A one-dimensional mixture of one Bose gas and two Fermi gases with contact repulsion

Spinless particles fill an infinite line, with ħ = 1, total density 1 and pair potentials λc δ(x − x′). We bound the ground-state energy per particle, E, at λ = 0.05, 0.2, 1 and 5.

Species | Density | Mass | c with A | c with B | c with C
A (boson) | 0.2 | 1 | 2 | 1 | 0
B (fermion) | 0.6 | 1 | 1 | – | 3
C (fermion) | 0.2 | 1 | 0 | 3 | –

Bounds on E and e(γ) are rounded outwards (lower ones down, upper ones up). Gaps come from the printed numbers.

A Lieb–Liniger gas of density n, inverse mass μ and coupling g has the energy density μn³e(γ)/2, with γ = g/(μn). Here e rises from γ at weak coupling to π²/3, and is enclosed from its integral equation, at the unrounded γ. The lowest state of any symmetry is bosonic, so this is a lower bound for any set of species that share μ and g. Split H into such pieces, where the μ's of those that hold a species add to at most its 1/mass, and the g's of those that hold a pair to at most its λc. The pieces' energies add to a lower bound. Like fermions never meet, so their coupling counts as ∞.

λ | Piece | n | μ | g | γ | e(γ) ≥ | Energy
0.05 | AB | 0.8 | 0.0078 | 0.05 | 8.01 | 2.1475 | 0.00429
0.05 | BC | 0.8 | 0.022 | 0.15 | 8.52 | 2.1942 | 0.01236
0.05 | A | 0.2 | 0.9922 | 0.05 | 0.252 | 0.20238 | 0.00080
0.05 | B | 0.6 | 0.9702 | ∞ | ∞ | 3.2898 | 0.34471
0.05 | C | 0.2 | 0.978 | ∞ | ∞ | 3.2898 | 0.01287
So E ≥ 0.3750.
0.2 | AB | 0.8 | 0.031 | 0.2 | 8.06 | 2.1524 | 0.0171
0.2 | BC | 0.8 | 0.088 | 0.6 | 8.52 | 2.1942 | 0.0494
0.2 | A | 0.2 | 0.969 | 0.2 | 1.03 | 0.65470 | 0.0025
0.2 | B | 0.6 | 0.881 | ∞ | ∞ | 3.2898 | 0.3130
0.2 | C | 0.2 | 0.912 | ∞ | ∞ | 3.2898 | 0.0120
So E ≥ 0.394.
1 | AB | 0.8 | 0.16 | 1 | 7.81 | 2.128 | 0.0872
1 | BC | 0.8 | 0.44 | 3 | 8.52 | 2.194 | 0.2471
1 | A | 0.2 | 0.84 | 1 | 5.95 | 1.912 | 0.0064
1 | B | 0.6 | 0.4 | ∞ | ∞ | 3.289 | 0.1421
1 | C | 0.2 | 0.56 | ∞ | ∞ | 3.289 | 0.0074
So E ≥ 0.490.
5 | AB | 0.8 | 0.26 | 5 | 24.0 | 2.807 | 0.1868
5 | BC | 0.8 | 0.739 | 15 | 25.4 | 2.829 | 0.5352
5 | A | 0.2 | 0.74 | 5 | 33.8 | 2.933 | 0.0087
5 | B | 0.6 | 0.001 | ∞ | ∞ | 3.289 | 0.0004
5 | C | 0.2 | 0.261 | ∞ | ∞ | 3.289 | 0.0034
So E ≥ 0.734.

From above, a group of species shares one Lieb–Liniger wavefunction, with μ averaged over its particles and g over its pairs. Groups that overlap are independent, and add the mean field λc n n′ for each two of their species. Separate domains divide the line; n is then the density inside one, and its energy is weighted by its share.

λ | Group | Domain (share) | n | μ | g | γ | e(γ) ≤ | Energy
0.05 | A | 1 (1) | 0.2 | 1 | 0.1 | 0.500 | 0.3660 | 0.00146
0.05 | B | 1 (1) | 0.6 | 1 | ∞ | ∞ | 3.290 | 0.35532
0.05 | C | 1 (1) | 0.2 | 1 | ∞ | ∞ | 3.290 | 0.01316
Mean field adds 0.02400, so E ≤ 0.3940.
0.2 | A | 1 (1) | 0.2 | 1 | 0.4 | 2.00 | 1.051 | 0.0042
0.2 | B | 1 (1) | 0.6 | 1 | ∞ | ∞ | 3.290 | 0.3553
0.2 | C | 1 (1) | 0.2 | 1 | ∞ | ∞ | 3.290 | 0.0132
Mean field adds 0.0960, so E ≤ 0.469.
1 | A | 1 (1) | 0.2 | 1 | 2 | 10.0 | 2.311 | 0.0092
1 | B | 1 (1) | 0.6 | 1 | ∞ | ∞ | 3.290 | 0.3553
1 | C | 1 (1) | 0.2 | 1 | ∞ | ∞ | 3.290 | 0.0132
Mean field adds 0.4800, so E ≤ 0.858.
5 | A | 1 (0.28) | 5/7 | 1 | 10 | 14.0 | 2.532 | 0.1292
5 | C | 1 (0.28) | 5/7 | 1 | ∞ | ∞ | 3.290 | 0.1679
5 | B | 2 (0.72) | 5/6 | 1 | ∞ | ∞ | 3.290 | 0.6854
So E ≤ 0.983.

Method | λ = 0.05 | λ = 0.2 | λ = 1 | λ = 5
E ≥, pieces of one species (0.02 s per λ) | 0.3699 | 0.372 | 0.377 | 0.380
E ≥, pieces of up to two species (0.04 s) | 0.3750 | 0.394 | 0.490 | 0.734
E ≥, pieces of up to three species (0.04 s) | 0.3750 | 0.394 | 0.490 | 0.734
E ≤, all independent | 0.3940 | 0.469 | 0.858 | 2.781
E ≤, one group | 1.6450 | 1.645 | 1.645 | 1.645
E ≤, all apart | 0.9585 | 1.069 | 1.291 | 1.527
E ≤, best grouping | 0.3940 | 0.469 | 0.858 | 0.983
best gap/upper bound | 4.8% | 16% | 43% | 25%